Free energy of a mixed-spin Heisenberg cluster of seven sites

Quantum spins a of size 2 and b, c, d, e, f, g of size 1 have H = ΣJ S·S′ = a·b + a·c + a·e + a·f + a·g + b·c + c·d + c·f + d·e. With ħ and Boltzmann's constant 1, bound F = −T ln Z at T = 3.

Bounds are rounded outwards (lower ones down, upper ones up), and the gaps between them come from the printed numbers.

There are 5 × 3⁶ = 3645 states. With X = S(S + 1) = 6 and 2, the means mₙ of Hⁿ over them are m₁ = 0, m₂ = ΣJ²XX′/3 = (5×2×6 + 4×2²)/3 = 76/3 and, with two triangles, abc and acf, m₃ = (2/3)ΣΠ(JX) − ΣJ³XX′/6 = (2/3)(2×24) − 76/6 = 58/3. Exact integer traces give the next ones as 15800/9, 32350/9, 1628960/9, 16856882/27.

Adding angular momenta, a·(b + f + g) ≥ −8, c·(a + b + d + f) ≥ −6 and e·(a + d) ≥ −4, so H ≥ −18. Parallel spins give the ceiling 14.

Z/3645 is the mean over the spectrum of φ(x) = exp(−(1/3)x), whose derivatives alternate in sign. A Gauss, Radau or Lobatto rule replaces the spectrum by a few weighted nodes with the same first K moments. It fixes none, one or both of those two ends as nodes, and the others are the roots of an orthogonal polynomial. By Hermite's remainder it overestimates Z if it has a node at −18, and otherwise underestimates it.
K = 2: Radau gives (19/262) φ(−18) + (243/262) φ(38/27) ≈ 29.26 + 0.58, so F ≥ −34.791.
   Radau gives (147/166) φ(−38/21) + (19/166) φ(14) ≈ 1.619 + 0.001, so F ≤ −26.050.
K = 3: Lobatto gives 0.031988 φ(−18) + 0.8929 φ(−181/340) + 0.07508 φ(14) ≈ 12.905 + 1.066 + 0.001, so F ≥ −32.515.
   Gauss, from the roots of 114x² − 87x − 2888, gives 0.5378 φ(−4.666) + 0.4622 φ(5.429) ≈ 2.547 + 0.076, so F ≤ −27.496.
K = 4: Radau, from the roots of 53421x² − 174300x − 1165399, gives 0.009747 φ(−18) + 0.6407 φ(−3.316) + 0.3496 φ(6.579) ≈ 3.932 + 1.935 + 0.039, so F ≥ −29.932.
   Radau, from the roots of 27357x² + 82980x − 505111, gives 0.371137 φ(−6.0733) + 0.597637 φ(3.0401) + 0.0312255 φ(14) ≈ 2.810 + 0.217 + 0.0003, so F ≤ −27.926.
K = 5: Lobatto, from the roots of x² + 0.74035x − 19.684, gives 0.004403 φ(−18) + 0.4736 φ(−4.822) + 0.4986 φ(4.082) + 0.02340 φ(14) ≈ 1.776 + 2.363 + 0.128 + 0.0002, so F ≥ −28.957.
   Gauss, from the roots of x³ − 1.606x² − 68.07x + 21.35, gives 0.2127 φ(−7.653) + 0.6272 φ(0.3118) + 0.1601 φ(8.947) ≈ 2.727 + 0.565 + 0.008, so F ≤ −28.185.
K = 6: Radau, from the roots of x³ − 4.73094x² − 57.8764x + 89.5233, gives 0.0017637 φ(−18) + 0.30140 φ(−6.4317) + 0.57956 φ(1.430) + 0.11728 φ(9.733) ≈ 0.7115 + 2.5717 + 0.3598 + 0.0046, so F ≥ −28.486.
   Radau, from the roots of x³ + 3.850x² − 51.52x − 79.39, gives 0.1334 φ(−8.716) + 0.5691 φ(−1.444) + 0.2836 φ(6.310) + 0.01389 φ(14) ≈ 2.437 + 0.921 + 0.035 + 0.0001, so F ≤ −28.268.

Twenty traces took 15 s. Gaps are relative to −T ln 3645 − F, which is 3.71 at the last row's midpoint, and K = 11 is skipped.
K | F ≥ | F ≤ | gap
6 | −28.486 | −28.268 | 5.9%
7 | −28.360 | −28.299 | 1.6%
8 | −28.324 | −28.309 | 0.40%
9 | −28.3147 | −28.3115 | 0.086%
10 | −28.31285 | −28.31218 | 0.018%
12 | −28.312346 | −28.312324 | 0.00059%
13 | −28.3123310 | −28.3123279 | 8.4×10⁻⁵%
For the lower bound at K = 6, the bond-by-bond floor −23 gives −28.692, and the floor −13.35 from a certified diagonalization gives −28.375.

The susceptibility has χT = tr M²e^(−H/T)/Z, with M = ΣSᶻ. The same rules bound that trace, on the spectrum weighted by M², and it is divided by the opposite bound on Z. The mean of M² over all states is ΣX/3 = 6, that of M²H is (2/9)ΣJXX′ = 152/9, and higher powers of H give 5540/27, 37772/27, 1459012/81, 40567964/243. With K = 12:
T | F ≥ | F ≤ | χT ≥ | χT ≤
12 | −99.443 | −99.442 | 4.773 | 4.774
6 | −51.204 | −51.203 | 3.877 | 3.878
3 | −28.313 | −28.312 | 2.793 | 2.794
3/2 | −18.57 | −18.55 | 1.92 | 1.99
3/4 | −16.14 | −15.02 | 0.32 | 11.05